Ising model on the stuffed honeycomb lattice, with J₁, J₁′, J₂′ and Y

The infinite stuffed honeycomb lattice consists of the integer points (x, y), of type A where x − y is divisible by 3 and B elsewhere, with metric R² = x² + xy + y². Each site has a spin σ = ±1, and H = Σ J σᵢσⱼ + Σ Y σᵢσⱼσₖσₗ, counting each pair once, with couplings labelled by symmetry class. Y acts on every image of the rhombus (0,0), (1,0), (0,1), (1,1) (1 per site).

class | R² | example | pairs per site
1 | 1 | (0,0) to (1,0), A–B | 2
1′ | 1 | (1,0) to (0,1), B–B | 1
2′ | 3 | (0,0) to (1,1), A–A | 1

Bound the ground-state energy per site, E₀, for (J₁, J₁′, J₂′, Y) = (10, 8, 3, 1), (4, −4, 3, 2), (−5, 1, 1, −1) and (6, 5, −2, 2).

With spatial averages C = ⟨σᵢσⱼ⟩ and U = ⟨σᵢσⱼσₖσₗ⟩, the energy per site is E = 2J₁C₁ + J₁′C₁′ + J₂′C₂′ + YU. An inequality that holds in every state of a small cluster can be averaged over all the cluster's symmetry images. That makes it a linear constraint on these moments in any configuration, periodic or not. Below, a, b, c, … are the values on a cluster's sites, in order, and brackets give the classes of their pairs. Each step adds a constraint that the last optimum violates, and minimizes E again. The steps were picked from a wider search, with the final certificate known.

For (10, 8, 3, 1), E = 20C₁ + 8C₁′ + 3C₂′ + U. Term by term, E ≥ −32 at the moments (C₁, C₁′, C₂′, U) = (−1, −1, −1, −1).
On the equilateral triangle a (0,0), b (1,0), c (0,1) [ab, ac in class 1; bc in 1′], ⟨(a+b+c)²⟩ = 3 + 4C₁ + 2C₁′ ≥ 1, as the sum is odd, so L₁ = 1 + 2C₁ + C₁′ ≥ 0. It was −2 at the last optimum; now linear programming gives E ≥ −16 at (−1, 1, −1, −1).
On the triangle a (0,0), b (1,0), c (1,1) [ab, bc in 1; ac in 2′], (a+b+c)² ≥ 1 gives L₂ = 1 + 2C₁ + C₂′ ≥ 0. It was −2; now E ≥ −12 at (0, −1, −1, −1).
On (2,−1), (0,0), (1,1) [all pairs in class 2′], (a+b+c)² ≥ 1 gives L₃ = 1 + 3C₂′ ≥ 0. It was −2; now E ≥ −34/3 at (−1/3, −1/3, −1/3, −1).
On the rhombus a (0,0), b (1,0), c (0,1), d (1,1) [ab, ac, bd, cd in 1; bc in 1′; ad in 2′; abcd in U], ⟨(1−a)(1−b)(1−c)(1−d) + (1+a)(1+b)(1+c)(1+d)⟩ = 2 + 8C₁ + 2C₁′ + 2C₂′ + 2U, so L₄ = 1 + 4C₁ + C₁′ + C₂′ + U ≥ 0. It was −2; now E ≥ −28/3 at (−1/3, −1/3, −1/3, 1).
The certificate is E + 28/3 = 6L₁ + (1/3)L₃ + 2L₄ + (1 − U), in which no term is negative. From above, a search of periodic cells suggests σ = −1 only where x + y ≡ 0 mod 2 (6-site cell). Per cell 8 of 12, 4 of 6 and 4 of 6 pairs are antiparallel, which matches the optimum, so E₀ = −28/3.
Relative to the ordering energy (a uniformly random configuration’s energy minus this one’s), 28/3, the gap went 243%, 71%, 29%, 21%, 0, and dropping one constraint reopens it to 50% (L₁), 7.1% (L₃) or 21% (L₄). For general couplings the multipliers are 2J₁′ − J₁ on L₁, (J₁′ + J₂′ − J₁)/3 on L₃, J₁ − J₁′ on L₄ and J₁ − J₁′ − Y on (1 − U). Varying J₁′ alone, the proof holds for 7 ≤ J₁′ ≤ 9. Below 7 the structure is beaten by σ = −1 on type A and σ = +1 on type B, with moments (−1, 1, 1, 1). Above 9 it is beaten by σ = −1 only where x − y ≡ 0, 2, 5 mod 6 (6-site cell), with moments (0, −1, −1/3, 1/3).

For (4, −4, 3, 2), E = 8C₁ − 4C₁′ + 3C₂′ + 2U. With L₁ to L₄, E ≥ −25/3 at (−1/3, 1, −1/3, −1/3).
The certificate is E + 25/3 = (1/3)L₃ + 2L₄ + 6(1 − C₁′). Take σ = +1 only at (0,0), (2,2), with periods (3,0), (0,3) (9-site √3×√3 cell). Per cell 12 of 18, 0 of 9 and 6 of 9 pairs are antiparallel, which matches the optimum, so E₀ = −25/3.
Relative to the ordering energy, 25/3, dropping one constraint reopens the gap to 8.0% (L₃) or 32% (L₄). The simpler choice of σ = −1 on type A and σ = +1 on type B has moments (−1, 1, 1, 1), so the certificate's nonzero term is L₃ = 4, and it lies (1/3)·4 = 4/3 above the lower bound.

For (−5, 1, 1, −1), E = −10C₁ + C₁′ + C₂′ − U. With L₁ to L₄, E ≥ −37/3 at (1, −1, −1/3, 1).
On the sites of L₂, (a−b+c)² ≥ 1 gives L₅ = 1 − 2C₁ + C₂′ ≥ 0. It was −4/3; now E ≥ −11 at (1, −1, 1, 1).
On the sites of L₁, (b+c−a)² ≥ 1 gives L₆ = 1 − 2C₁ + C₁′ ≥ 0. It was −2; now E ≥ −9 at (1, 1, 1, 1).
The certificate is E + 9 = L₅ + L₆ + 6(1 − C₁) + (1 − U). Take σ = +1 everywhere. Per cell 0 of 6, 0 of 3 and 0 of 3 pairs are antiparallel, which matches the optimum, so E₀ = −9.
Relative to the ordering energy, 9, the gap went 37%, 22%, 0, and dropping one constraint reopens it to 15% (L₅) or 22% (L₆). As C₂′ = 1 + L₅ − 2(1 − C₁), and C₂′ ≤ 1 always, any configuration within ε of E₀ has 1 − (1/3)ε ≤ C₂′ ≤ 1.

For (6, 5, −2, 2), E = 12C₁ + 5C₁′ − 2C₂′ + 2U. With L₁ to L₆, E ≥ −9 at (0, −1, 1, −1).
The certificate is E + 9 = 4L₁ + L₄ + 3(1 − C₂′) + (1 + U). Take σ = −1 only where x − y ≡ 2 mod 3 (3-site cell). Per cell 3 of 6, 3 of 3 and 0 of 3 pairs are antiparallel, which matches the optimum, so E₀ = −9.
Relative to the ordering energy, 9, dropping one constraint reopens the gap to 22% (L₁) or 22% (L₄). For general couplings the multipliers are 2J₁′ − J₁ on L₁, J₁ − J₁′ on L₄, J₁ − J₁′ − J₂′ on (1 − C₂′) and J₁′ + Y − J₁ on (1 + U). Varying J₂′ alone, the proof holds for J₂′ ≤ 1.

The searches whose results were kept took 0.5 s.